Three strictly correlated electrons in a dot of 9 squares

In the continuous plane, the density ρ is constant on unit squares, listed with their lowest corners: A (1,0) 0.7, B (0,1) 0.3, C (1,1) 0.9, D (2,1) 0.3, E (3,1) 0.15, F (0,2) 0.15, G (1,2) 0.25, H (2,2) 0.15, J (2,3) 0.1. Pairs at distance d repel with w = 1/√(d² + 1). V is the least mean repulsion of any plan, a joint distribution of the 3 positions with density ρ.

Bounds on V are rounded outwards (lower ones down, upper ones up), and the constant κ is rounded up. Gaps come from the printed numbers.

With ∫rρ = (4.9, 4.55) and ∫r²ρ = 18.600, the mean d² of a pair is at most (18.600 − 44.713/3) ≈ 3.696, which would need a fixed centre of mass. As w is falling and convex in d², V ≥ 1.384.

A plan on cell centres becomes a continuous one, with the same distances, when all particles slide together across their cells. This one gives V ≤ 1.683:
probability | cells | d² | repulsion, rounded
0.05 | ACE | 1, 5, 4 | 0.7071 + 0.4082 + 0.4472 = 1.5625
0.05 | ACF | 1, 5, 2 | 0.7071 + 0.4082 + 0.5774 = 1.6927
0.25 | ACG | 1, 4, 1 | 0.7071 + 0.4472 + 0.7071 = 1.8614
0.15 | ACH | 1, 5, 2 | 0.7071 + 0.4082 + 0.5774 = 1.6927
0.1 | ACJ | 1, 10, 5 | 0.7071 + 0.3015 + 0.4082 = 1.4168
0.1 | ADF | 2, 5, 5 | 0.5774 + 0.4082 + 0.4082 = 1.3938
0.2 | BCD | 1, 4, 1 | 0.7071 + 0.4472 + 0.7071 = 1.8614
0.1 | BCE | 1, 9, 4 | 0.7071 + 0.3162 + 0.4472 = 1.4705

For a lower bound, take any plan and round each coordinate up or down at random, independently and without bias, to a mesh of spacing h. That adds a variance of h²/6 on average, so if w″ ≤ κ the repulsion rises by at most κh²/6 for each pair and axis, or κh² in all. Here w″ peaks at d² = 1.5, and κ = 0.203 suffices. Whatever the plan, each cell's weight goes equally to its corners, giving node occupations m. So for any potential u on the nodes, the rounded plan costs at least the mesh bound, Σmu + min(repulsion − Σu), minimized over all their configurations. For h = 1, with an optimal u rounded:
y = 0, x = 1, 2: m = 0.175, 0.175; u = 0.386, 0.386
y = 1, x = 0, 1, 2, 3, 4: m = 0.075, 0.475, 0.475, 0.1125, 0.0375; u = 0.311, 0.685, 0.721, 0.386, 0.086
y = 2, x = 0, 1, 2, 3, 4: m = 0.1125, 0.4, 0.4, 0.15, 0.0375; u = 0.311, 0.646, 0.685, 0.35, 0.09
y = 3, x = 0, 1, 2, 3: m = 0.0375, 0.1, 0.125, 0.0625; u = 0.178, 0.311, 0.311, 0.182
y = 4, x = 2, 3: m = 0.025, 0.025; u = 0.073, 0
Rounded down, Σmu is 1.5860 and the minimum is −0.1552, with particles at (2, 1), (1, 2) and (4, 2).

Finer meshes, with upper bounds from sliding plans across cells of side h (the best of which stands for V in gap/V), give
h | nodes | mesh bound | κh², rounded up | V ≥ | V ≤ | gap/V | time
1 | 18 | 1.430 | 0.203 | 1.227 | 1.683 | 29% | 0.02 s
1/2 | 53 | 1.512 | 0.051 | 1.461 | 1.581 | 7.7% | 0.05 s
1/3 | 106 | 1.531 | 0.023 | 1.508 | 1.560 | 3.4% | 0.2 s
1/4 | 177 | 1.5377 | 0.0127 | 1.5250 | 1.5534 | 1.8% | 0.6 s
1/6 | 373 | 1.5422 | 0.0057 | 1.5365 | 1.5491 | 0.81% | 5 s

Averages over the finest plan (uncertified):
one electron in | the others' centre | nearest neighbour
A, around (1.5, 0.5) | (1.7, 1.9) | 1.3
B, around (0.5, 1.5) | (2.0, 1.5) | 1.4
C, around (1.5, 1.5) | (1.7, 1.6) | 1.2
D, around (2.5, 1.5) | (1.1, 1.5) | 1.4
E, around (3.5, 1.5) | (1.3, 1.4) | 2.1
F, around (0.5, 2.5) | (1.8, 1.1) | 1.7
G, around (1.5, 2.5) | (1.6, 0.9) | 1.4
H, around (2.5, 2.5) | (1.3, 1.1) | 1.6
J, around (2.5, 3.5) | (1.5, 1.2) | 2.3